Raising a lower bound one three-body moment at a time: 6 electrons in 5 orbitals of oxamide with its C2–C4 bond stretched to 1.80 Å

Oxamide (C₂H₄N₂O₂, SMILES NC(=O)C(N)=O, with its heavy atoms numbered from the left), with its C2–C4 bond stretched from 1.54 to 1.80 Å. Bond lengths in Å: N1–C2 1.34; C2–O3 1.22. We keep 6 electrons in 5 localized RHF/6-31G* orbitals, and freeze the other 40. Filled in the mean field: 1 = σ(C2–C4), 2 = π(C2–O3), 3 = p(N1). Empty: 4 = σ*(C2–C4), 5 = π*(N1–C2–O3).

Let a_p and b_p remove an up and a down electron from orbital p, and E_pq = a_p†a_q + b_p†b_q. Then H = Σ h_pq E_pq + ½ Σ (pq|rs) (E_pq E_rs − δ_qr E_ps) is defined by these rounded integrals, with h_pq = h_qp and (pq|rs) = (qp|rs) = (rs|pq). Any others are set to zero. That can drop small repulsion integrals. With that and the rounding, this H is only a model of the active space. Energies are in millihartree.
h11 = −2548, h22 = −2306, h33 = −2184, h44 = −1857, h55 = −2076, h14 = −238, h23 = −110, h25 = 119, h35 = 104
(11|11) = 644, (11|22) = 319, (11|33) = 289, (11|44) = 579, (11|55) = 410, (22|22) = 626, (22|33) = 268, (22|44) = 337, (22|55) = 485, (33|33) = 594, (33|44) = 289, (33|55) = 384, (44|44) = 568, (44|55) = 416, (55|55) = 532
(12|12) = 7, (13|13) = 4, (14|14) = 153, (15|15) = 26, (23|23) = 10, (24|24) = 7, (25|25) = 125, (34|34) = 3, (35|35) = 70, (45|45) = 24
(11|23) = 25, (11|25) = −72, (11|35) = −51, (22|14) = 70, (22|23) = −14, (22|25) = 109, (22|35) = −69, (33|14) = 53, (33|25) = −55, (33|35) = 95, (44|23) = 23, (44|25) = −60, (44|35) = −50, (55|14) = 108, (55|23) = 16, (55|25) = −27, (55|35) = −51
(12|13) = 4, (12|15) = −13, (12|24) = 6, (12|34) = 3, (12|45) = −12, (13|15) = −9, (13|24) = 3, (13|34) = 3, (13|45) = −8, (14|23) = 10, (14|25) = −29, (14|35) = −21, (15|24) = −11, (15|34) = −7, (15|45) = 24, (23|25) = −31, (23|35) = −12, (24|34) = 3, (24|45) = −10, (34|45) = −7

E₀ is the lowest energy of this finite-basis H for N↑ = 3 up and N↓ = 3 down electrons. Write u_p = a_p†a_p and d_p = b_p†b_p for the occupations. ⟨H⟩ is linear in the moments, the expectation values of normal-ordered products, which make up the reduced density matrices (RDMs). As H is real, we can take the state to be real, so that a product and its adjoint have the same moment. We also average every state over exchanging up and down, so that ⟨d1⟩ = ⟨u1⟩ and so on. Minimizing ⟨H⟩ over all values of the moments that meet a chosen set of necessary conditions is a semidefinite program, and gives a lower bound (the variational 2-RDM method, or bootstrap).

The N-representability conditions that we impose are:
- Sum rules: ⟨(N↑ − 3)X⟩ = ⟨(N↓ − 3)X⟩ = 0, where X is 1, a_p†a_q or b_p†b_q.
- Products of occupations have the moments of some probability distribution over determinants. Any other moment has the box bounds ±0.5.
- The square O†O has ⟨O†O⟩ ≥ 0 for every real combination O of the operators in a chosen basis, so that their moment matrix ⟨A†B⟩ is positive semidefinite. It has a block for each way of changing N↑ and N↓, up to exchanging them: a†a (with b†b and 1), a†b, aa, ba, a†a†, a†b†, a and a†. Complete blocks give the P (pair), Q (hole pair) and G (particle–hole) conditions.

This H is small enough to diagonalize, so we do that first. To make a trial state, we take the main kets of the exact lowest state, and optimize and round their amplitudes. This trial state, which we don't normalize, gives an upper bound. In its kets, pq creates the singlet pair a_p†b_q† + a_q†b_p†, and pp creates a_p†b_p†.
ψ = 100|11 22 33⟩ − 13|11 33 55⟩ − 11|22 33 44⟩ − 5|11 22 55⟩ − 3|11 25 33⟩ − 2|12 33 45⟩ − |11 23 55⟩ + |14 22 35⟩ − |22 33 55⟩ + |33 44 55⟩
Its energy is U ≈ −8788.510, and its correlation energy, counted from its first ket, is 39. The orbitals hold 1.97, 1.96, 1.99, 0.03 and 0.04 electrons, each rounded separately. By the gap we mean U minus the lower bound, and by a gain or loss a rise or fall of the lower bound.

Let T be a product that moves one or two electrons, and let Π project on a pattern of occupations of some spin orbitals that T leaves alone, its spectators. The Cauchy–Schwarz inequality gives |⟨ΠT⟩| ≤ √(⟨ΠT†T⟩⟨ΠTT†⟩), which is the condition from a 2×2 moment matrix. For T = a1†a2, say, T†T = u2(1 − u1) and TT† = u1(1 − u2). So the right side has the probabilities of the determinants that ΠT acts on and leads to, and our distribution gives both. With one spectator for a T that moves two electrons, or two for a T that moves one, the left sides for all the patterns share a single new three-body moment z: the average of T times the spectators' occupations. Each confines z to an interval, and if the intervals don't meet, the minimizer is ruled out.

We start with these operators in the basis:
Complete blocks: a†a†, a†b†
The bound is then −8889.3.

At each step we add one three-body moment with its inequalities. A candidate's conflict is the highest lower end of its intervals minus the lowest upper end, which is never positive in a true state. We work it out for every new moment whose patterns can all occur. Where it is positive, we shortlist the moments with the largest conflicts, the best by a cheap score that uses ψ, and a few at random. We try each candidate by solving again, and keep the best. Those that we show or work through are picked afterwards: the winner, and a random sample of the others. Choices are made before rounding, and ties or very near ties are broken arbitrarily. Gains, losses and computed bounds follow from the rounded gaps, so a very small gain or loss shows as zero. Moments, matrix entries, weights and other diagnostics are each rounded from unrounded values, so they can disagree in the last digits, or show as zero when small. Numbers are computed in floating point unless they are called proved. Proved bounds are rounded outwards, and the windows between them come from the printed numbers, as do percentages. By the minimizer we mean the optimal moments, taken near their analytic centre if they aren't unique.

Step 1. The gap is 100.8. We try 15 candidates, and show 9.
The off-diagonal moments that lower the minimizer's energy most, relative to ψ, are ⟨d5a1†a4⟩ = −0.11 (0.00 in ψ; coefficient 432 in ⟨H⟩, counting every term with this moment), ⟨a4†b4†b5a5⟩ = −0.5 (0.00 in ψ; coefficient 48 in ⟨H⟩), ⟨a4†b5†b4a5⟩ = −0.5 (0.00 in ψ; coefficient 48 in ⟨H⟩) and ⟨a1†b1†b4a4⟩ = −0.16 (−0.11 in ψ; coefficient 306 in ⟨H⟩).
The minimizer's likeliest determinants, leaving out mirror images, have these probabilities (and in ψ): u1u2u3d1d2d3 0.94 (0.97), u1u3u5d1d3d5 0.010 (0.016), u2u3u4d2d3d5 0.0091 (0.0000), u3u4u5d3d4d5 0.0070 (0.0001), u1u2u3d2d3d5 0.0065 (0.0000), u1u2u5d1d2d5 0.0031 (0.0024), u2u4u5d2d4d5 0.0022 (0.0000).
(a) Take T = a1†a4 and z = ⟨d2d4T⟩. The minimizer has ⟨T⟩ = 0.007 (−0.001 in ψ; coefficient −952 in ⟨H⟩), ⟨d2T⟩ = 0.015 (0.000 in ψ; coefficient 280 in ⟨H⟩) and ⟨d4T⟩ = 0.127 (0.00 in ψ; coefficient 0 in ⟨H⟩).
For d2 = 1 and d4 = 1, |z| ≤ √(0.0022 × 0.00056) = 0.001.
For d2 = 1 and d4 = 0, |⟨d2T⟩ − z| ≤ √(0.0103 × 0.954) = 0.099, so −0.084 ≤ z ≤ 0.114.
For d2 = 0 and d4 = 1, |⟨d4T⟩ − z| ≤ √(0.0070 × 0.00072) = 0.002, so 0.125 ≤ z ≤ 0.129.
For d2 = 0 and d4 = 0, |⟨T⟩ − ⟨d2T⟩ − ⟨d4T⟩ + z| ≤ √(0 × 0.010) = 0.000, so 0.135 ≤ z ≤ 0.135.
The conflict is 0.134, and adding z gains 24.2.
(b) Take T = a4†b4†b5a5 and z = ⟨u2T⟩. The minimizer has ⟨T⟩ = −0.50 (0.00 in ψ; coefficient 48 in ⟨H⟩).
For u2 = 1, |z| ≤ √(0.0031 × 0) = 0.00.
For u2 = 0, |⟨T⟩ − z| ≤ √(0.010 × 0) = 0.00, so −0.50 ≤ z ≤ −0.50.
The conflict is 0.50, and adding z gains 22.2.
Other candidates:
T | spectators | conflict | gain
a1†a4 | u5, d4 | 0.13 | 21.5
a2†a5 | d1, d5 | 0.056 | 2.0
a4†b4†b5a5 | u1 | 0.50 | 22.3
a4†b4†b5a5 | u3 | 0.50 | 22.1
a1†b5†b3a4 | d4 | 0.0048 | 0.6
a4†b5†b4a5 | u2 | 0.49 | 14.0
a4†b5†b4a5 | u3 | 0.49 | 14.0
We keep T = a1†a4 with spectators d2 and d4.

Step 2. The gap is 76.6. We try 15 candidates, and show 9.
(a) Take T = a1†b2†b5a4 and z = ⟨u2T⟩. The minimizer has ⟨T⟩ = 0.101 (0.02 in ψ; coefficient −116 in ⟨H⟩).
For u2 = 1, |z| ≤ √(0.00031 × 0.97) = 0.017.
For u2 = 0, |⟨T⟩ − z| ≤ √(0.010 × 0.00031) = 0.002, so 0.099 ≤ z ≤ 0.103.
The conflict is 0.082, and adding z gains 2.2.
(b) Take T = a4†b5†b4a5 and z = ⟨u2T⟩. The minimizer has ⟨T⟩ = −0.50 (0.00 in ψ; coefficient 48 in ⟨H⟩).
For u2 = 1, |z| ≤ √(0.0035 × 0.0039) = 0.00.
For u2 = 0, |⟨T⟩ − z| ≤ √(0.00034 × 0.000038) = 0.00, so −0.50 ≤ z ≤ −0.50.
The conflict is 0.50, and adding z gains 18.6.
Other candidates:
T | spectators | conflict | gain
a1†a4 | d1, d2 | 0.028 | 0.3
a2†a5 | d2, d4 | 0.065 | 0.8
a2†a5 | d4, d5 | 0.064 | 0.8
a1†a2†a5a4 | d2 | 0.10 | 2.5
a1†b1†b4a4 | u5 | 0.072 | 2.1
a4†b4†b5a5 | u2 | 0.50 | 18.3
a4†b4†b5a5 | u3 | 0.49 | 18.2
We keep T = a4†b5†b4a5 with spectator u2.

Step 3. The gap is 58.0. We try 15 candidates, and show 9.
Off the diagonal, the energy is lowered most by ⟨a4†b4†b5a5⟩ = −0.5 (0.00 in ψ; coefficient 48 in ⟨H⟩), ⟨a1†b1†b4a4⟩ = −0.14 (−0.11 in ψ; coefficient 306 in ⟨H⟩), ⟨d4a2†a5⟩ = 0.04 (0.00 in ψ; coefficient −240 in ⟨H⟩) and ⟨a1†b2†b5a4⟩ = 0.10 (0.02 in ψ; coefficient −116 in ⟨H⟩).
Take T = a4†b4†b5a5 and z = ⟨u1T⟩. The minimizer has ⟨T⟩ = −0.50 (0.00 in ψ; coefficient 48 in ⟨H⟩).
For u1 = 1, |z| ≤ √(0.010 × 0) = 0.00.
For u1 = 0, |⟨T⟩ − z| ≤ √(0 × 0.0065) = 0.00, so −0.50 ≤ z ≤ −0.50.
The conflict is 0.50, and adding z gains 17.3.
Other candidates:
T | spectators | conflict | gain
a2†a5 | d4, d5 | 0.075 | 1.1
a1†a2†a5a4 | d5 | 0.10 | 2.3
a1†b5†b4a5 | u2 | 0.087 | 3.9
a1†b5†b4a5 | u3 | 0.088 | 3.9
a1†b5†b4a5 | u4 | 0.088 | 3.9
a1†b5†b4a5 | d1 | 0.088 | 3.9
a1†b5†b4a5 | d2 | 0.087 | 3.9
a1†b5†b4a5 | d3 | 0.088 | 3.9
We keep T = a4†b4†b5a5 with spectator u1.

Step 4. The gap is 40.7. We try 14 candidates, and show 7.
The minimizer's likeliest determinants, leaving out mirror images, have these probabilities (and in ψ): u1u2u3d1d2d3 0.96 (0.97), u3u4u5d3d4d5 0.010 (0.0001), u1u3u5d1d3d5 0.0095 (0.016), u2u3u4d2d3d4 0.0056 (0.012), u2u4u5d2d4d5 0.0047 (0.0000), u2u3u4d2d3d5 0.0032 (0.0000), u1u3u5d3d4d5 0.0013 (0.0000).
(a) Take T = a1†b1†b4a4 and z = ⟨u5T⟩. The minimizer has ⟨T⟩ = −0.156 (−0.11 in ψ; coefficient 306 in ⟨H⟩).
For u5 = 1, |z| ≤ √(0.015 × 0.0095) = 0.012.
For u5 = 0, |⟨T⟩ − z| ≤ √(0.00557 × 0.96) = 0.073, so −0.229 ≤ z ≤ −0.083.
The conflict is 0.071, and adding z gains 2.2.
(b) Take T = a1†b5†b4a5 and z = ⟨u2T⟩. The minimizer has ⟨T⟩ = −0.091 (0.00 in ψ; coefficient 96 in ⟨H⟩).
For u2 = 1, |z| ≤ √(0.0032 × 0.0012) = 0.002.
For u2 = 0, |⟨T⟩ − z| ≤ √(0 × 0.000046) = 0.000, so −0.091 ≤ z ≤ −0.091.
The conflict is 0.089, and adding z gains 4.1.
Other candidates:
T | spectators | conflict | gain
a1†a2†a5a4 | d5 | 0.10 | 2.6
a3†b3†b5a5 | u4 | 0.077 | 1.7
a1†b5†b4a5 | u4 | 0.091 | 4.1
a1†b5†b4a5 | d1 | 0.091 | 4.2
a1†b5†b4a5 | d2 | 0.089 | 4.1
We keep T = a1†b5†b4a5 with spectator d1.

Step 5. The gap is 36.5. We try 15 candidates, and show 9.
Off the diagonal, the energy is lowered most by ⟨a1†a4⟩ = 0.012 (−0.001 in ψ; coefficient −952 in ⟨H⟩), ⟨a1†b2†b5a4⟩ = 0.12 (0.02 in ψ; coefficient −116 in ⟨H⟩), ⟨a1†b1†b4a4⟩ = −0.15 (−0.11 in ψ; coefficient 306 in ⟨H⟩) and ⟨a1†a2†a5a4⟩ = 0.12 (0.00 in ψ; coefficient −72 in ⟨H⟩).
(a) Take T = a1†b1†b4a4 and z = ⟨u5T⟩. The minimizer has ⟨T⟩ = −0.146 (−0.11 in ψ; coefficient 306 in ⟨H⟩).
For u5 = 1, |z| ≤ √(0.020 × 0.0082) = 0.013.
For u5 = 0, |⟨T⟩ − z| ≤ √(0.0000075 × 0.96) = 0.003, so −0.149 ≤ z ≤ −0.143.
The conflict is 0.130, and adding z gains 5.6.
(b) Take T = a2†b5†b4a4 and z = ⟨d1T⟩. The minimizer has ⟨T⟩ = 0.025 (0.000 in ψ; coefficient −40 in ⟨H⟩).
For d1 = 1, |z| ≤ √(0.000022 × 0) = 0.000.
For d1 = 0, |⟨T⟩ − z| ≤ √(0 × 0.00067) = 0.000, so 0.025 ≤ z ≤ 0.025.
The conflict is 0.025, and adding z gains 0.4.
Other candidates:
T | spectators | conflict | gain
a2†a5 | d4, d5 | 0.049 | 0.5
a1†b1†b4a4 | u2 | 0.060 | 3.0
a1†b2†b5a4 | u2 | 0.093 | 2.9
a1†b2†b5a4 | u5 | 0.091 | 2.9
a2†b2†b5a5 | u4 | 0.057 | 3.1
a3†b3†b5a5 | u1 | 0.087 | 2.1
a1†b5†b4a3 | u4 | 0.00070 | 0.0
We keep T = a1†b1†b4a4 with spectator u5.

Step 6. The gap is 30.9. We try 19 candidates, and show 7.
(a) Take T = a2†a5 and z = ⟨u4d4T⟩. The minimizer has ⟨T⟩ = −0.059 (−0.025 in ψ; coefficient 476 in ⟨H⟩), ⟨u4T⟩ = 0.000 (0.00000 in ψ; coefficient −200 in ⟨H⟩) and ⟨d4T⟩ = 0.053 (0.00 in ψ; coefficient −240 in ⟨H⟩).
For u4 = 1 and d4 = 1, |z| ≤ √(0.0029 × 0.014) = 0.006.
For u4 = 1 and d4 = 0, |⟨u4T⟩ − z| ≤ √(0.0032 × 0.0021) = 0.003, so −0.003 ≤ z ≤ 0.003.
For u4 = 0 and d4 = 1, |⟨d4T⟩ − z| ≤ √(0.0041 × 0) = 0.000, so 0.053 ≤ z ≤ 0.053.
For u4 = 0 and d4 = 0, |⟨T⟩ − ⟨u4T⟩ − ⟨d4T⟩ + z| ≤ √(0.0164 × 0.952) = 0.125, so −0.013 ≤ z ≤ 0.237.
The conflict is 0.050, and adding z gains 1.6.
(b) Take T = a2†a5 and z = ⟨d2d4T⟩. The minimizer has ⟨T⟩ = −0.059 (−0.025 in ψ; coefficient 476 in ⟨H⟩), ⟨d2T⟩ = −0.062 (−0.029 in ψ; coefficient 436 in ⟨H⟩) and ⟨d4T⟩ = 0.053 (0.00 in ψ; coefficient −240 in ⟨H⟩).
For d2 = 1 and d4 = 1, |z| ≤ √(0.00086 × 0.014) = 0.003.
For d2 = 1 and d4 = 0, |⟨d2T⟩ − z| ≤ √(0 × 0.95) = 0.000, so −0.062 ≤ z ≤ −0.062.
For d2 = 0 and d4 = 1, |⟨d4T⟩ − z| ≤ √(0.0061 × 0.00000015) = 0.000, so 0.053 ≤ z ≤ 0.053.
For d2 = 0 and d4 = 0, |⟨T⟩ − ⟨d2T⟩ − ⟨d4T⟩ + z| ≤ √(0.020 × 0.00085) = 0.004, so 0.046 ≤ z ≤ 0.054.
The conflict is 0.115, and adding z gains 1.8.
Other candidates:
T | spectators | conflict | gain
a2†a5 | u1, d4 | 0.052 | 1.7
a2†a5 | d2, d5 | 0.051 | 1.6
a1†a2†a5a4 | d1 | 0.019 | 0.2
a1†a2†a5a4 | d2 | 0.074 | 1.7
a1†a2†a5a4 | d5 | 0.074 | 1.7
We keep T = a2†a5 with spectators d2 and d4.

Step 7. The gap is 29.11. We try 15 candidates, and show 7.
Off the diagonal, the energy is lowered most by ⟨a1†a4⟩ = 0.021 (−0.001 in ψ; coefficient −952 in ⟨H⟩), ⟨d5a1†a4⟩ = −0.020 (−0.001 in ψ; coefficient 432 in ⟨H⟩), ⟨a1†b2†b5a4⟩ = 0.09 (0.02 in ψ; coefficient −116 in ⟨H⟩) and ⟨a1†b4†b5a5⟩ = −0.07 (0.00 in ψ; coefficient 96 in ⟨H⟩).
The minimizer's likeliest determinants, leaving out mirror images, have these probabilities (and in ψ): u1u2u3d1d2d3 0.95 (0.97), u2u3u4d2d3d4 0.014 (0.012), u1u3u5d1d3d5 0.013 (0.016), u3u4u5d3d4d5 0.0044 (0.0001), u1u3u5d3d4d5 0.0033 (0.0000), u2u4u5d2d4d5 0.0020 (0.0000), u1u2u5d2d4d5 0.0013 (0.0000).
(a) Take T = a1†a4 and z = ⟨d4d5T⟩. The minimizer has ⟨T⟩ = 0.021 (−0.001 in ψ; coefficient −952 in ⟨H⟩), ⟨d4T⟩ = 0.011 (0.000 in ψ; coefficient 0 in ⟨H⟩) and ⟨d5T⟩ = −0.020 (−0.001 in ψ; coefficient 432 in ⟨H⟩).
For d4 = 1 and d5 = 1, |z| ≤ √(0.0066 × 0.0046) = 0.006.
For d4 = 1 and d5 = 0, |⟨d4T⟩ − z| ≤ √(0.014 × 0.0014) = 0.004, so 0.007 ≤ z ≤ 0.015.
For d4 = 0 and d5 = 1, |⟨d5T⟩ − z| ≤ √(0.0053 × 0.014) = 0.009, so −0.029 ≤ z ≤ −0.011.
For d4 = 0 and d5 = 0, |⟨T⟩ − ⟨d4T⟩ − ⟨d5T⟩ + z| ≤ √(0 × 0.95) = 0.000, so −0.030 ≤ z ≤ −0.030.
The conflict is 0.037, and adding z gains 2.66.
(b) Take T = a1†b4†b5a5 and z = ⟨u3T⟩. The minimizer has ⟨T⟩ = −0.071 (0.00 in ψ; coefficient 96 in ⟨H⟩).
For u3 = 1, |z| ≤ √(0.0033 × 0.000019) = 0.000.
For u3 = 0, |⟨T⟩ − z| ≤ √(0.0014 × 0) = 0.000, so −0.071 ≤ z ≤ −0.071.
The conflict is 0.071, and adding z gains 4.69.
Other candidates:
T | spectators | conflict | gain
a1†a4 | d1, d5 | 0.042 | 0.85
a1†b4†b3a5 | u2 | 0.0016 | 0.15
a1†b4†b5a5 | u2 | 0.070 | 4.69
a2†b4†b5a4 | u1 | 0.12 | 1.76
a2†b4†b5a4 | u3 | 0.12 | 1.76
We keep T = a1†b4†b5a5 with spectator u3.

Step 8. The gap is 24.42. We try 15 candidates, and show 6.
Take T = a1†a2†a5a4 and z = ⟨d2T⟩. The minimizer has ⟨T⟩ = 0.078 (0.00 in ψ; coefficient −72 in ⟨H⟩).
For d2 = 1, |z| ≤ √(0.00019 × 0.95) = 0.013.
For d2 = 0, |⟨T⟩ − z| ≤ √(0.0064 × 0.00087) = 0.002, so 0.076 ≤ z ≤ 0.080.
The conflict is 0.063, and adding z gains 1.61.
Other candidates:
T | spectators | conflict | gain
a1†a4 | d1, d5 | 0.037 | 0.47
a3†a5 | d4, d5 | 0.041 | 0.26
a1†b2†b5a4 | u5 | 0.055 | 1.75
a1†b4†b3a5 | u2 | 0.00040 | 0.00
a2†b4†b5a4 | d3 | 0.12 | 1.92
We keep T = a2†b4†b5a4 with spectator d3.

Step 9. The gap is 22.50. We try 15 candidates, and show 10.
(a) Take T = a1†a4 and z = ⟨u5d1T⟩. The minimizer has ⟨T⟩ = 0.027 (−0.001 in ψ; coefficient −952 in ⟨H⟩), ⟨d1T⟩ = 0.030 (−0.001 in ψ; coefficient 0 in ⟨H⟩) and ⟨u5T⟩ = −0.005 (0.000 in ψ; coefficient 336 in ⟨H⟩).
For u5 = 1 and d1 = 1, |z| ≤ √(0.0050 × 0.014) = 0.008.
For u5 = 1 and d1 = 0, |⟨u5T⟩ − z| ≤ √(0.0056 × 0.0050) = 0.005, so −0.010 ≤ z ≤ 0.000.
For u5 = 0 and d1 = 1, |⟨d1T⟩ − z| ≤ √(0.0000020 × 0.95) = 0.001, so 0.029 ≤ z ≤ 0.031.
For u5 = 0 and d1 = 0, |⟨T⟩ − ⟨d1T⟩ − ⟨u5T⟩ + z| ≤ √(0.015 × 0) = 0.000, so −0.002 ≤ z ≤ −0.002.
The conflict is 0.031, and adding z gains 0.12.
(b) Take T = a1†a4 and z = ⟨d4d5T⟩. The minimizer has ⟨T⟩ = 0.027 (−0.001 in ψ; coefficient −952 in ⟨H⟩), ⟨d4T⟩ = 0.011 (0.000 in ψ; coefficient 0 in ⟨H⟩) and ⟨d5T⟩ = −0.016 (−0.001 in ψ; coefficient 432 in ⟨H⟩).
For d4 = 1 and d5 = 1, |z| ≤ √(0.0056 × 0.0050) = 0.005.
For d4 = 1 and d5 = 0, |⟨d4T⟩ − z| ≤ √(0.015 × 0.0012) = 0.004, so 0.007 ≤ z ≤ 0.015.
For d4 = 0 and d5 = 1, |⟨d5T⟩ − z| ≤ √(0.0050 × 0.013) = 0.008, so −0.024 ≤ z ≤ −0.008.
For d4 = 0 and d5 = 0, |⟨T⟩ − ⟨d4T⟩ − ⟨d5T⟩ + z| ≤ √(0 × 0.95) = 0.000, so −0.032 ≤ z ≤ −0.032.
The conflict is 0.039, and adding z gains 2.24.
Other candidates:
T | spectators | conflict | gain
a1†a4 | u5, d4 | 0.030 | 0.68
a1†a4 | d1, d5 | 0.043 | 0.73
a1†a2†a5a4 | d5 | 0.061 | 1.84
a3†a5 | d3, d5 | 0.030 | 0.28
a1†b1†b5a5 | u4 | 0.058 | 1.57
a1†b2†b5a4 | u2 | 0.058 | 1.78
a1†b3†b4a3 | u2 | 0.0022 | 0.33
a3†b4†b5a4 | u1 | 0.054 | 0.97
We keep T = a1†a4 with spectators d4 and d5.

Step 10. The gap is 20.26. We try 16 candidates, and show 9.
The minimizer's likeliest determinants, leaving out mirror images, have these probabilities (and in ψ): u1u2u3d1d2d3 0.96 (0.97), u2u3u4d2d3d4 0.013 (0.012), u1u3u5d1d3d5 0.011 (0.016), u3u4u5d3d4d5 0.0047 (0.0001), u1u2u5d1d2d5 0.0025 (0.0024), u1u3u5d3d4d5 0.0024 (0.0000), u2u4u5d2d4d5 0.0022 (0.0000).
(a) Take T = a2†a3 and z = ⟨d4d5T⟩. The minimizer has ⟨T⟩ = −0.00094 (0.0015 in ψ; coefficient −440 in ⟨H⟩), ⟨d4T⟩ = −0.00339 (−0.0002 in ψ; coefficient 92 in ⟨H⟩) and ⟨d5T⟩ = 0.00044 (0.0017 in ψ; coefficient 64 in ⟨H⟩).
For d4 = 1 and d5 = 1, |z| ≤ √(0.00707 × 0.002268) = 0.00400.
For d4 = 1 and d5 = 0, |⟨d4T⟩ − z| ≤ √(0.000769 × 0.00097) = 0.00086, so −0.00425 ≤ z ≤ −0.00253.
For d4 = 0 and d5 = 1, |⟨d5T⟩ − z| ≤ √(0.01403 × 0.003418) = 0.00692, so −0.00648 ≤ z ≤ 0.00736.
For d4 = 0 and d5 = 0, |⟨T⟩ − ⟨d4T⟩ − ⟨d5T⟩ + z| ≤ √(0.0012 × 0.000000000020) = 0.00000, so −0.00201 ≤ z ≤ −0.00201.
The conflict is 0.00052, and adding z gains 0.03.
(b) Take T = a3†b4†b5a4 and z = ⟨d3T⟩. The minimizer has ⟨T⟩ = 0.050 (0.00 in ψ; coefficient −28 in ⟨H⟩).
For d3 = 1, |z| ≤ √(0.0000062 × 0.00049) = 0.000.
For d3 = 0, |⟨T⟩ − z| ≤ √(0.0010 × 0.0000062) = 0.000, so 0.050 ≤ z ≤ 0.050.
The conflict is 0.050, and adding z gains 0.75.
Other candidates:
T | spectators | conflict | gain
a1†a2†a5a4 | d5 | 0.063 | 1.80
a3†a5 | u1, d4 | 0.022 | 0.34
a3†a5 | u4, d4 | 0.022 | 0.31
a3†a5 | d3, d4 | 0.024 | 0.32
a3†a5 | d3, d5 | 0.025 | 0.37
a1†b1†b5a5 | u4 | 0.068 | 1.88
a1†b2†b5a4 | u2 | 0.060 | 1.70
We keep T = a1†b1†b5a5 with spectator u4.

Step 11. The gap is 18.38. We try 17 candidates, and show 8.
Off the diagonal, the energy is lowered most by ⟨a1†b2†b5a4⟩ = 0.07 (0.02 in ψ; coefficient −116 in ⟨H⟩), ⟨a1†a2†a5a4⟩ = 0.08 (0.00 in ψ; coefficient −72 in ⟨H⟩), ⟨d5a3†a5⟩ = 0.026 (0.000 in ψ; coefficient −204 in ⟨H⟩) and ⟨a2†b2†b5a5⟩ = −0.145 (−0.127 in ψ; coefficient 250 in ⟨H⟩).
(a) Take T = a3†a5 and z = ⟨d4d5T⟩. The minimizer has ⟨T⟩ = 0.002 (−0.0003 in ψ; coefficient 416 in ⟨H⟩), ⟨d4T⟩ = −0.023 (0.000 in ψ; coefficient −200 in ⟨H⟩) and ⟨d5T⟩ = 0.026 (0.000 in ψ; coefficient −204 in ⟨H⟩).
For d4 = 1 and d5 = 1, |z| ≤ √(0.0020 × 0.00020) = 0.001.
For d4 = 1 and d5 = 0, |⟨d4T⟩ − z| ≤ √(0.0010 × 0.014) = 0.004, so −0.027 ≤ z ≤ −0.019.
For d4 = 0 and d5 = 1, |⟨d5T⟩ − z| ≤ √(0.0027 × 0.0016) = 0.002, so 0.024 ≤ z ≤ 0.028.
For d4 = 0 and d5 = 0, |⟨T⟩ − ⟨d4T⟩ − ⟨d5T⟩ + z| ≤ √(0 × 0.95) = 0.000, so 0.001 ≤ z ≤ 0.001.
The conflict is 0.043, and adding z gains 0.33.
(b) Take T = a3†b4†b5a4 and z = ⟨d2T⟩. The minimizer has ⟨T⟩ = 0.052 (0.00 in ψ; coefficient −28 in ⟨H⟩).
For d2 = 1, |z| ≤ √(0.0010 × 0.000054) = 0.000.
For d2 = 0, |⟨T⟩ − z| ≤ √(0 × 0.00046) = 0.000, so 0.052 ≤ z ≤ 0.052.
The conflict is 0.052, and adding z gains 0.77.
Other candidates:
T | spectators | conflict | gain
a1†a2†a5a4 | d5 | 0.059 | 1.50
a3†a5 | u1, d5 | 0.023 | 0.32
a3†a5 | u4, d4 | 0.023 | 0.31
a3†a5 | d1, d4 | 0.023 | 0.37
a1†b2†b1a3 | u5 | 0.0017 | 0.00
a3†b4†b5a4 | d3 | 0.051 | 0.77
We keep T = a1†a2†a5a4 with spectator d5.

Step 12. The gap is 16.88. We try 21 candidates, and show 7.
Take T = a3†a5 and z = ⟨u4d5T⟩. The minimizer has ⟨T⟩ = −0.001 (−0.00029 in ψ; coefficient 416 in ⟨H⟩), ⟨u4T⟩ = 0.001 (0.0000 in ψ; coefficient −172 in ⟨H⟩) and ⟨d5T⟩ = 0.027 (0.000 in ψ; coefficient −204 in ⟨H⟩).
For u4 = 1 and d5 = 1, |z| ≤ √(0.0023 × 0.0030) = 0.003.
For u4 = 1 and d5 = 0, |⟨u4T⟩ − z| ≤ √(0 × 0.012) = 0.000, so 0.001 ≤ z ≤ 0.001.
For u4 = 0 and d5 = 1, |⟨d5T⟩ − z| ≤ √(0.0022 × 0.0014) = 0.002, so 0.025 ≤ z ≤ 0.029.
For u4 = 0 and d5 = 0, |⟨T⟩ − ⟨u4T⟩ − ⟨d5T⟩ + z| ≤ √(0.00116 × 0.95) = 0.033, so −0.004 ≤ z ≤ 0.062.
The conflict is 0.024, and adding z gains 0.33.
Other candidates:
T | spectators | conflict | gain
a3†a5 | u4, d4 | 0.023 | 0.34
a1†b3†b1a3 | u5 | 0.0013 | 0.15
a3†b4†b5a4 | u2 | 0.049 | 0.77
a3†b4†b5a4 | d1 | 0.048 | 0.75
a3†b4†b5a4 | d2 | 0.049 | 0.77
a3†b4†b5a4 | d3 | 0.049 | 0.78
We keep T = a3†b4†b5a4 with spectator d3.

Step 13. The gap is 16.10. We try 19 candidates, and show 8.
Off the diagonal, the energy is lowered most by ⟨a1†a4⟩ = 0.007 (−0.001 in ψ; coefficient −952 in ⟨H⟩), ⟨d5a3†a5⟩ = 0.033 (0.000 in ψ; coefficient −204 in ⟨H⟩), ⟨a1†b1†b4a4⟩ = −0.124 (−0.107 in ψ; coefficient 306 in ⟨H⟩) and ⟨a1†b2†b5a4⟩ = 0.06 (0.02 in ψ; coefficient −116 in ⟨H⟩).
The minimizer's likeliest determinants, leaving out mirror images, have these probabilities (and in ψ): u1u2u3d1d2d3 0.95 (0.97), u1u3u5d1d3d5 0.016 (0.016), u2u3u4d2d3d4 0.012 (0.012), u2u3u4d3d4d5 0.0021 (0.0000), u1u3u5d3d4d5 0.0019 (0.0000), u1u2u5d2d4d5 0.0017 (0.0000), u1u2u3d1d3d5 0.0016 (0.0009).
(a) Take T = a3†a5 and z = ⟨d1d4T⟩. The minimizer has ⟨T⟩ = 0.009 (0.000 in ψ; coefficient 416 in ⟨H⟩), ⟨d1T⟩ = 0.008 (0.000 in ψ; coefficient −204 in ⟨H⟩) and ⟨d4T⟩ = −0.030 (0.000 in ψ; coefficient −200 in ⟨H⟩).
For d1 = 1 and d4 = 1, |z| ≤ √(0.0010 × 0.000020) = 0.000.
For d1 = 1 and d4 = 0, |⟨d1T⟩ − z| ≤ √(0.00169 × 0.95) = 0.040, so −0.032 ≤ z ≤ 0.048.
For d1 = 0 and d4 = 1, |⟨d4T⟩ − z| ≤ √(0.0023 × 0.015) = 0.006, so −0.036 ≤ z ≤ −0.024.
For d1 = 0 and d4 = 0, |⟨T⟩ − ⟨d1T⟩ − ⟨d4T⟩ + z| ≤ √(0 × 0.0000038) = 0.000, so −0.031 ≤ z ≤ −0.031.
The conflict is 0.031, and adding z gains 0.45.
(b) Take T = a1†a3†a5a4 and z = ⟨d3T⟩. The minimizer has ⟨T⟩ = 0.046 (0.01 in ψ; coefficient −56 in ⟨H⟩).
For d3 = 1, |z| ≤ √(0 × 0.95) = 0.000.
For d3 = 0, |⟨T⟩ − z| ≤ √(0.0023 × 0.000020) = 0.000, so 0.046 ≤ z ≤ 0.046.
The conflict is 0.046, and adding z gains 0.81.
Other candidates:
T | spectators | conflict | gain
a3†a5 | u1, d5 | 0.030 | 0.38
a3†a5 | u2, d5 | 0.029 | 0.38
a3†a5 | u4, d4 | 0.038 | 0.42
a1†a3†a5a4 | d5 | 0.044 | 0.72
a2†b2†b3a3 | u4 | 0.0012 | 0.27
a1†b3†b5a4 | u5 | 0.042 | 0.72
We keep T = a1†a3†a5a4 with spectator d3.

Step 14. The gap is 15.29. We try 15 candidates, and show 8.
(a) Take T = a3†a5 and z = ⟨u4d4T⟩. The minimizer has ⟨T⟩ = 0.011 (0.000 in ψ; coefficient 416 in ⟨H⟩), ⟨u4T⟩ = 0.002 (0.0000 in ψ; coefficient −172 in ⟨H⟩) and ⟨d4T⟩ = −0.036 (0.00 in ψ; coefficient −200 in ⟨H⟩).
For u4 = 1 and d4 = 1, |z| ≤ √(0.0010 × 0.015) = 0.004.
For u4 = 1 and d4 = 0, |⟨u4T⟩ − z| ≤ √(0.00066 × 0.00049) = 0.001, so 0.001 ≤ z ≤ 0.003.
For u4 = 0 and d4 = 1, |⟨d4T⟩ − z| ≤ √(0.0017 × 0.000087) = 0.000, so −0.036 ≤ z ≤ −0.036.
For u4 = 0 and d4 = 0, |⟨T⟩ − ⟨u4T⟩ − ⟨d4T⟩ + z| ≤ √(0.00198 × 0.95) = 0.043, so −0.088 ≤ z ≤ −0.002.
The conflict is 0.037, and adding z gains 0.56.
(b) Take T = a3†a5 and z = ⟨d3d4T⟩. The minimizer has ⟨T⟩ = 0.011 (0.000 in ψ; coefficient 416 in ⟨H⟩), ⟨d3T⟩ = 0.008 (0.000 in ψ; coefficient 380 in ⟨H⟩) and ⟨d4T⟩ = −0.036 (0.00 in ψ; coefficient −200 in ⟨H⟩).
For d3 = 1 and d4 = 1, |z| ≤ √(0.0010 × 0.014) = 0.004.
For d3 = 1 and d4 = 0, |⟨d3T⟩ − z| ≤ √(0.000041 × 0.95) = 0.006, so 0.002 ≤ z ≤ 0.014.
For d3 = 0 and d4 = 1, |⟨d4T⟩ − z| ≤ √(0.0017 × 0.0010) = 0.001, so −0.037 ≤ z ≤ −0.035.
For d3 = 0 and d4 = 0, |⟨T⟩ − ⟨d3T⟩ − ⟨d4T⟩ + z| ≤ √(0.0026 × 0) = 0.000, so −0.039 ≤ z ≤ −0.039.
The conflict is 0.041, and adding z gains 0.45.
Other candidates:
T | spectators | conflict | gain
a3†a5 | u1, d5 | 0.036 | 0.48
a3†a5 | d2, d4 | 0.030 | 0.38
a3†a5 | d3, d5 | 0.037 | 0.55
a3†a5 | d4, d5 | 0.068 | 0.48
a1†b5†b1a5 | u2 | 0.014 | 0.28
a2†b5†b4a4 | d2 | 0.033 | 0.46
We keep T = a3†a5 with spectators u4 and d4.

Step 15. The gap is 14.73. We try 15 candidates, and show 9.
Off the diagonal, the energy is lowered most by ⟨a1†b2†b5a4⟩ = 0.06 (0.02 in ψ; coefficient −116 in ⟨H⟩), ⟨a1†b1†b4a4⟩ = −0.124 (−0.107 in ψ; coefficient 306 in ⟨H⟩), ⟨a2†b2†b5a5⟩ = −0.145 (−0.127 in ψ; coefficient 250 in ⟨H⟩) and ⟨a1†a4⟩ = 0.004 (−0.001 in ψ; coefficient −952 in ⟨H⟩).
(a) Take T = a2†b5†b4a4 and z = ⟨u1T⟩. The minimizer has ⟨T⟩ = 0.036 (0.00 in ψ; coefficient −40 in ⟨H⟩).
For u1 = 1, |z| ≤ √(0.000042 × 0.0031) = 0.000.
For u1 = 0, |⟨T⟩ − z| ≤ √(0.0024 × 0.00041) = 0.001, so 0.035 ≤ z ≤ 0.037.
The conflict is 0.035, and adding z gains 0.50.
(b) Take T = a2†b5†b4a4 and z = ⟨u5T⟩. The minimizer has ⟨T⟩ = 0.036 (0.00 in ψ; coefficient −40 in ⟨H⟩).
For u5 = 1, |z| ≤ √(0.0024 × 0.0019) = 0.002.
For u5 = 0, |⟨T⟩ − z| ≤ √(0.000042 × 0.0016) = 0.000, so 0.036 ≤ z ≤ 0.036.
The conflict is 0.034, and adding z gains 0.48.
Other candidates:
T | spectators | conflict | gain
a1†a4 | u5, d1 | 0.0050 | 0.01
a2†a5 | u1, d4 | 0.011 | 0.46
a3†b4†b3a4 | u1 | 0.0029 | 0.06
a2†b5†b4a4 | d1 | 0.034 | 0.48
a2†b5†b4a4 | d2 | 0.033 | 0.47
a2†b5†b4a4 | d3 | 0.034 | 0.48
a3†b5†b4a4 | d2 | 0.032 | 0.28
We keep T = a2†b5†b4a4 with spectator u1.

With 15 three-body moments, the bound is −8802.74 and the gap is 14.23. We stop here to keep the program small. This is what each of the earlier moments is now worth:
T | spectators | gain when added | loss if removed now
a1†a4 | d2, d4 | 24.2 | 0.00
a4†b5†b4a5 | u2 | 18.6 | 21.8
a4†b4†b5a5 | u1 | 17.3 | 20.6
a1†b5†b4a5 | d1 | 4.2 | 9.36
a1†b1†b4a4 | u5 | 5.6 | 8.23
a2†a5 | d2, d4 | 1.8 | 4.95
a1†b4†b5a5 | u3 | 4.69 | 3.34
a2†b4†b5a4 | d3 | 1.92 | 3.14
a1†a4 | d4, d5 | 2.24 | 2.27
a1†b1†b5a5 | u4 | 1.88 | 1.64
a1†a2†a5a4 | d5 | 1.50 | 1.64
a3†b4†b5a4 | d3 | 0.78 | 1.01
a1†a3†a5a4 | d3 | 0.81 | 0.85
a3†a5 | u4, d4 | 0.56 | 0.55
For comparison, complete P, Q and G conditions with our distribution over determinants but none of these inequalities would leave a gap of 2.325. Adding the T1 and T2 conditions as well, ⟨O†O + OO†⟩ ≥ 0 for every cubic O, would leave 0.776.

The sum-of-squares certificate for the conditions that we chose, rounded to rational numbers and verified in exact arithmetic, proves E₀ ≥ −8802.74.

With the trial state, we have proved −8802.74 ≤ E₀ ≤ −8788.50, a window of 14.24, or 37% of ψ's correlation energy. Our earlier diagonalization gave E₀ ≈ −8789.28, so the lower bound is off by 13.46 and the upper by 0.78.